Weighted cluster bounds for the t–J–V model on the face-centred cubic lattice at n = 5/8

Spin-½ electrons move on an infinite three-dimensional lattice, and the operators c are projected so that no site is doubly occupied. The bond vectors, in the lattice basis, are (1,0,0), (0,1,0), (0,0,1), (1,0,−1), (1,−1,0), (0,1,−1). Each site has twelve bonds.

  H = Σ_bonds [−t T_ij + V n_i n_j + J(S_i·S_j − (1/4) n_i n_j)],

with T_ij = Σ_σ (c†_iσ c_jσ + h.c.), n_i = n_i↑ + n_i↓ and S_i the spin at i. Here t = −1, V = 0.5 and J = 0.4. There are n = 5/8 electrons per site, and e is the ground-state energy per site. How well do clusters of 2 to 10 sites bound e from below?

Bounds are rounded outwards (lower ones down, upper ones up), and a tiny safety margin can shift even round values. Unless stated otherwise, gaps and percentages come from the printed numbers.

Single bonds. First write H as a sum of two-site operators h.
  6 per cell: h = T_12 + 0.4 S_1·S_2 + 0.4 n_1 n_2. With N = 0 to 2 electrons the lowest levels are 0, −1 and 0.1.
A bond holds N = 5/4 on average, and the cheapest mixture has N = 1 and 2, with weights 3/4 and 1/4, so e ≥ 6 × [3/4 × (−1) + 1/4 × (0.1)] = −4.3500.

Upper bounds come from trial states. Uncorrelated sites, filled at random, have energy 0.9375. A Fermi sea with one fixed spin direction on each site (a net spin of 0.31 per site) gives e ≤ −0.2268. Separate rods holding 13/24 of the bonds, in matrix-product states of bond dimension 50, give e ≤ −0.0782. A gap is the distance from a lower bound to −0.2268, relative to the energy 0.9375 + 0.2268 = 1.1643 gained over the uncorrelated sites.

Anderson's clusters. Averaging a ground state over the lattice's symmetries keeps its energy and gives equivalent terms equal means. So if a cluster operator h has the same total coefficient, for each type of term, as one cell of H − μ Σ n_i, then e − 0.625μ = ⟨h⟩, which is at least the lowest level λ of h over all sectors of particle number and Sᶻ. Each bound has its own best μ, and a cluster's means refer to a mixture of the lowest states of h with the right density. The table gives the lower bound on e when each total is shared equally, and when the shares are optimized. Sites are named by position, so 100 is the site at (1,0,0).
row | sites | shape | bonds | largest sector | equal weights | optimized | gap | seconds
(a) | 000 001 010 | triangle | 3 | 6 | −2.8751 | −2.8751 | 227% | <0.1
(b) | 000 001 010 100 | complete graph | 6 | 12 | −1.7001 | −1.7001 | 127% | <0.1
(c) | 010 011 100 101 110 | four triangles | 8 | 30 | −2.0764 | −1.8631 | 141% | 0.1
(d) | 001 002 010 011 101 | five triangles | 8 | 30 | −1.8271 | −1.5254 | 112% | 0.2
(e) | 001 010 011 100 101 110 | eight triangles | 12 | 90 | −1.7577 | −1.7577 | 131% | <0.1
(f) | 011 012 021 101 110 111 | eight triangles | 11 | 90 | −1.6351 | −1.3339 | 95% | 0.2
(g) | 001 002 010 011 100 101 110 | eleven triangles | 15 | 210 | −1.4832 | −1.3724 | 98% | 0.3
(h) | 011 012 020 021 101 110 111 | ten triangles | 14 | 210 | −1.5422 | −1.2733 | 90% | 0.9
(i) | 002 003 011 012 101 102 110 111 | 14 triangles | 18 | 560 | −1.3671 | −1.2773 | 90% | 0.6
(j) | 010 011 012 020 021 101 110 111 | 13 triangles | 17 | 560 | −1.4885 | −1.1812 | 82% | 2
(k) | 000 001 002 010 011 020 100 101 110 | 17 triangles | 21 | 1680 | −1.3152 | −1.1848 | 82% | 2
(l) | 011 012 021 101 102 110 111 112 201 | 16 triangles | 20 | 1680 | −1.3914 | −1.1029 | 75% | 2
(m) | 001 002 010 011 012 100 101 102 110 111 | 20 triangles | 25 | 4200 | −1.3480 | −1.1533 | 80% | 4
(n) | 011 012 021 101 102 110 111 112 120 201 | 18 triangles | 23 | 4200 | −1.3952 | −1.0587 | 71% | 16
With equal weights (c), (d), (e), (j), (l), (m) and (n) each lose to some smaller cluster. Optimized, (h) with 7 sites beats every equal-weight row. At equal size, optimized (f) beats (e), (h) beats (g), (j) beats (i), (l) beats (k) and (n) beats (m) despite having fewer bonds.

Number the sites as listed, from 1. Row (c) has bonds 12 13 15 24 25 34 35 45. Its optimized weights, at μ = 2.74, round to
  h = 1.55(T_12 + T_13 + T_24 + T_34)/4 + 4.45(T_15 + T_25 + T_35 + T_45)/4 − 0.89(S_1·S_2 + S_1·S_3 + S_2·S_4 + S_3·S_4)/4 + 3.29(S_1·S_5 + S_2·S_5 + S_3·S_5 + S_4·S_5)/4 + 0.18(n_1 n_2 + n_1 n_3 + n_2 n_4 + n_3 n_4)/4 + 2.22(n_1 n_5 + n_2 n_5 + n_3 n_5 + n_4 n_5)/4 − 1.09(n_1 + n_2 + n_3 + n_4)/4 − 1.65 n_5.
With 0, 1, 2, … electrons the lowest levels are about 0.00, −3.05, −3.576, −3.576, −3.575, −1.80. The proved minimum gives e ≥ −3.5761 + 2.74 × 0.625 = −1.8636. A separate certificate, not shown, has less rounded coefficients, and its own minimum over all particle numbers gives −1.8631.

Row (d) has bonds 12 13 14 15 24 25 34 45. Its optimized weights, at μ = 3.17, round to
  h = 3.3(T_12 + T_15 + T_24 + T_45)/4 + 1.27(T_13 + T_34)/2 + 1.07 T_14 + 0.36 T_25 + 1.49(S_1·S_2 + S_1·S_5 + S_2·S_4 + S_4·S_5)/4 + 0.23(S_1·S_3 + S_3·S_4)/2 + 0.51 S_1·S_4 + 0.17 S_2·S_5 + 1.78(n_1 n_2 + n_1 n_5 + n_2 n_4 + n_4 n_5)/4 + 0.09(n_1 n_3 + n_3 n_4)/2 + 0.22 n_1 n_4 + 0.31 n_2 n_5 − 1.41(n_1 + n_4)/2 − 1.44(n_2 + n_5)/2 − 0.32 n_3.
The levels are about 0.00, −1.91, −3.509, −3.510, −3.508, −1.36. The proved minimum gives e ≥ −3.5101 + 3.17 × 0.625 ≥ −1.5289. A separate certificate with less rounded coefficients gives −1.5254.

Row (f) has bonds 12 13 14 15 16 23 26 36 45 46 56. Its optimized weights, at μ = 2.58, round to
  h = 4.55(T_12 + T_13 + T_14 + T_15 + T_26 + T_36 + T_46 + T_56)/8 + 0.96 T_16 + 0.49(T_23 + T_45)/2 + 1.88(S_1·S_2 + S_1·S_3 + S_1·S_4 + S_1·S_5 + S_2·S_6 + S_3·S_6 + S_4·S_6 + S_5·S_6)/8 + 0.15 S_1·S_6 + 0.37(S_2·S_3 + S_4·S_5)/2 + 2.71(n_1 n_2 + n_1 n_3 + n_1 n_4 + n_1 n_5 + n_2 n_6 + n_3 n_6 + n_4 n_6 + n_5 n_6)/8 − 0.03 n_1 n_6 − 0.28(n_2 n_3 + n_4 n_5)/2 − 1.37(n_1 + n_6)/2 − 1.21(n_2 + n_3 + n_4 + n_5)/4.
The levels are about 0.00, −1.65, −2.953, −2.930, −2.947, −2.88, −0.76. The proved minimum gives e ≥ −2.9533 + 2.58 × 0.625 = −1.3408. A separate certificate with less rounded coefficients gives −1.3339.

Row (l) has bonds 12 13 14 16 17 23 25 27 28 37 45 46 47 49 57 58 59 67 78 79. In its certificate, at μ = 3.52, h is the sum over rows of the coefficient times the average of the operators.
operators | equal share | mean at equal shares (uncertified) | optimized coefficient, rounded
T_ij, total 6:
  T_12, T_14, T_25, T_45 | 1/5 | −0.40 | 0.9
  T_13, T_16, T_23, T_28, T_46, T_49, T_58, T_59 | 2/5 | −0.43 | 1.4
  T_17, T_27, T_47, T_57 | 1/5 | −0.04 | 2.3
  T_37, T_67, T_78, T_79 | 1/5 | −0.41 | 1.4
S_i·S_j, total 2.4:
  S_1·S_2, S_1·S_4, S_2·S_5, S_4·S_5 | 1/5 | −0.03 | 0.21
  S_1·S_3, S_1·S_6, S_2·S_3, S_2·S_8, S_4·S_6, S_4·S_9, S_5·S_8, S_5·S_9 | 2/5 | −0.01 | 0.49
  S_1·S_7, S_2·S_7, S_4·S_7, S_5·S_7 | 1/5 | −0.06 | 1.49
  S_3·S_7, S_6·S_7, S_7·S_8, S_7·S_9 | 1/5 | −0.06 | 0.21
n_i n_j, total 2.4:
  n_1 n_2, n_1 n_4, n_2 n_5, n_4 n_5 | 1/5 | 0.30 | −0.01
  n_1 n_3, n_1 n_6, n_2 n_3, n_2 n_8, n_4 n_6, n_4 n_9, n_5 n_8, n_5 n_9 | 2/5 | 0.35 | −0.7
  n_1 n_7, n_2 n_7, n_4 n_7, n_5 n_7 | 1/5 | 0.28 | 1.25
  n_3 n_7, n_6 n_7, n_7 n_8, n_7 n_9 | 1/5 | 0.28 | 1.86
n_i, total −3.52:
  n_1, n_2, n_4, n_5 | 4/9 | 0.59 | −0.4
  n_3, n_6, n_8, n_9 | 4/9 | 0.70 | −0.85
  n_7 | 1/9 | 0.48 | −2.27
The levels are about 0.00, −2.82, −3.18, −3.24, −3.302, −3.303, −3.304, −3.304, −3.23, −1.77. The proved minimum gives e ≥ −3.3041 + 3.52 × 0.625 = −1.1041. A separate certificate with less rounded coefficients gives −1.1029. Equal weights let ⟨T_17⟩ exceed ⟨T_13⟩ by 0.39, and the optimum brings both to about −0.32.

Reweighting (l) gains 0.2885, or 25% of its gap at equal weights. By the unrounded bounds of separate runs, reweighting only T_ij gives 66% of that gain, only n_i gives 9%, only S_i·S_j gives 9% and only n_i n_j gives 4%. Reweighting all but T_ij gives 49%, all but n_i gives 90%, all but S_i·S_j gives 85% and all but n_i n_j gives 92%.

The gap 0.8761 of (l) splits among the terms of H by the difference of their uncertified means:
term | coefficient per site | mean in the bound | in the best trial state | part of the gap
T_ij | 6 | −0.3172 | −0.2267 | 0.543
S_i·S_j | 2.4 | −0.0225 | 0.0944 | 0.281
n_i n_j | 2.4 | 0.3560 | 0.3778 | 0.052

Result: −1.0587 ≤ e ≤ −0.2268, a gap of 71%. The lower bound comes from row (n), by a separate certificate that is not shown.